The ground-state spin of Ni₅Fe₄ as a triangle of triangles

Sites 1, 6, 7, 8, 9 are Ni²⁺ (s = 1); sites 2, 3, 4, 5 are Fe³⁺ (s = 5/2). H = Σ J Sᵢ·Sⱼ over 12 bonds (model values, cm⁻¹):
J = 20 on 3–4
J = 10 on 1–2, 1–3, 2–3, 4–5, 4–6, 5–6
J = 8 on 7–8, 7–9, 8–9
J = 4 on 1–9, 6–7
Without diagonalizing, which total spin from 0 to 15 has the least energy E(S)? M is the total Sᶻ.

Bounds are rounded outwards (lower ones down, upper ones up). Differences and the percentage come from the printed bounds.

Lieb–Mattis fails on the loop 1–2–3–1, with its 3 antiferromagnetic bonds. A best collinear state turns 2, 4, 6, 9 down and frustrates 1–3, 4–6, 7–8, for an energy −382 + 2×58 = −266 and |M| = 1.

S(A) sums the spins on the sites A, and a ⊗ b → c gives the sizes of two spins and of their sum. In a coupled state Sᵢ acts as gᵢS(A) (projection theorem), with g = 1 at first. Joining A to B adds the energy K times the product S(A)·S(B), where K = Σ J gᵢgⱼ over the bonds between them:
  S₇ with S₉, 1 ⊗ 1 → 1: product (2 − 2 − 2)/2 = −1, K = 8, energy −8; g scales by 1/2 and 1/2.
  S₁ with S₂, 1 ⊗ 5/2 → 3/2: product (3.75 − 2 − 8.75)/2 = −3.5, K = 10, energy −35; g scales by (2 − 3.5)/3.75 = −2/5 and 7/5.
  S(7,9) with S₈, 1 ⊗ 1 → 0: product (0 − 2 − 2)/2 = −2, K = 2×8×(1/2) = 8, energy −16.
  S(1,2) with S₄, 3/2 ⊗ 5/2 → 4: product (20 − 3.75 − 8.75)/2 = 3.75, K = 0, energy 0; g scales by (3.75 + 3.75)/20 = 3/8 and 5/8.
  S(1,2,4) with S₃, 4 ⊗ 5/2 → 3/2: product (3.75 − 20 − 8.75)/2 = −12.5, K = 10×(−3/20) + 10×(21/40) + 20×(5/8) = 16.25, energy −203.125; g scales by (20 − 12.5)/3.75 = 2 and −1.
  S(1,2,3,4) with S₆, 3/2 ⊗ 1 → 5/2: product (8.75 − 3.75 − 2)/2 = 1.5, K = 10×(5/4) = 12.5, energy 18.75; g scales by (3.75 + 1.5)/8.75 = 3/5 and 2/5.
  S(1,2,3,4,6) with S₅, 5/2 ⊗ 5/2 → 0: product (0 − 8.75 − 8.75)/2 = −8.75, K = 10×(3/4) + 10×(2/5) = 11.5, energy −100.625.
So min E ≤ −8 − 35 − 16 − 203.125 + 18.75 − 100.625 = −344, with S = 0. A matrix-product state certifies E(0) ≤ −348.66. Any sector with a lower bound above that is out.

Split H − 20M into solvable pieces, whose minima add up to a lower bound. M′ is a piece's own M:
  4 S₁·S₉ is least at 1 ⊗ 1 → 0: 4×(−2) = −8; likewise S₆·S₇
  20 S₃·S₄ is least at 5/2 ⊗ 5/2 → 0: 20×(−8.75) = −175
  5 S(1,2,3)² − 20M′ is least at spin 1: 5×2 − 20×1 = −10; likewise S(4,5,6)²
  4 S(7,8,9)² − 20M′ is least at spin 2: 4×6 − 20×2 = −16
The pieces' fields total 20 on every site. Subtract the squares' s(s+1) terms, 219. The sum is −2×8 − 175 − 2×10 − 16 − 219 = −446, so at M = S, E(S) ≥ −446 + 20S. That reaches −348.66 at S ≈ 4.87, and excludes S ≥ 5.

A moment bound minimizes ⟨H⟩ requiring only ⟨O†O⟩ ≥ 0 for spin polynomials O of a given degree (at degree 3, scalars and vectors on connected sites), and that S² acts as S(S+1) in the moments used. Optimality adds two facts about a sector's lowest state: ⟨[H, Sᵢ·Sⱼ×Sₖ]⟩ = 0, and ⟨[O, [H, O]]⟩ ≥ 0 for O = Σ c Sᵢ·Sⱼ. Certified bounds on E(S) (costs are for S = 0), with a dash where one wasn't run:
S | multiplets | degree 1 (20 moments, <0.1 s) ≥ | degree 2 (366, 0.3 s) ≥ | + optimality (366, 0.4 s) ≥ | + degree 3 (1225, 1 s) ≥ | trial ≤
0 | 933 | −410.01 | −352.12 | −351.85 | −349.33 | −348.66
1 | 2646 | −406.93 | −348.97 | −348.78 | −347.07 | −345.37
2 | 3940 | −400.77 | −342.39 | – | – | –
3 | 4655 | −391.54 | −332.44 | – | – | –
4 | 4761 | −379.24 | −319.10 | – | – | –
The spins not listed are already excluded.

Degree 1 removes none; degree 2 removes S = 2, 3 and 4; optimality removes none; degree 3 removes S = 1. E(0) is enclosed to 0.67 cm⁻¹ (0.19% of 348.66). So the ground state has S = 0, and not the collinear 1. The lowest level of another spin lies between −347.07 + 348.66 = 1.59 and −345.37 + 349.33 = 3.96 cm⁻¹ higher.

Uncertified, symmetrized ⟨Sᵢ·Sⱼ⟩ at S = 0 in the last relaxation (trial state in brackets), for one bond of each symmetry class: −2.40 (−2.54) on 1–2, 0.80 (1.00) on 1–3, −1.09 (−1.06) on 1–9, −6.68 (−6.69) on 2–3, −7.68 (−7.71) on 3–4, −1.03 (−1.04) on 7–8, −0.61 (−0.61) on 7–9.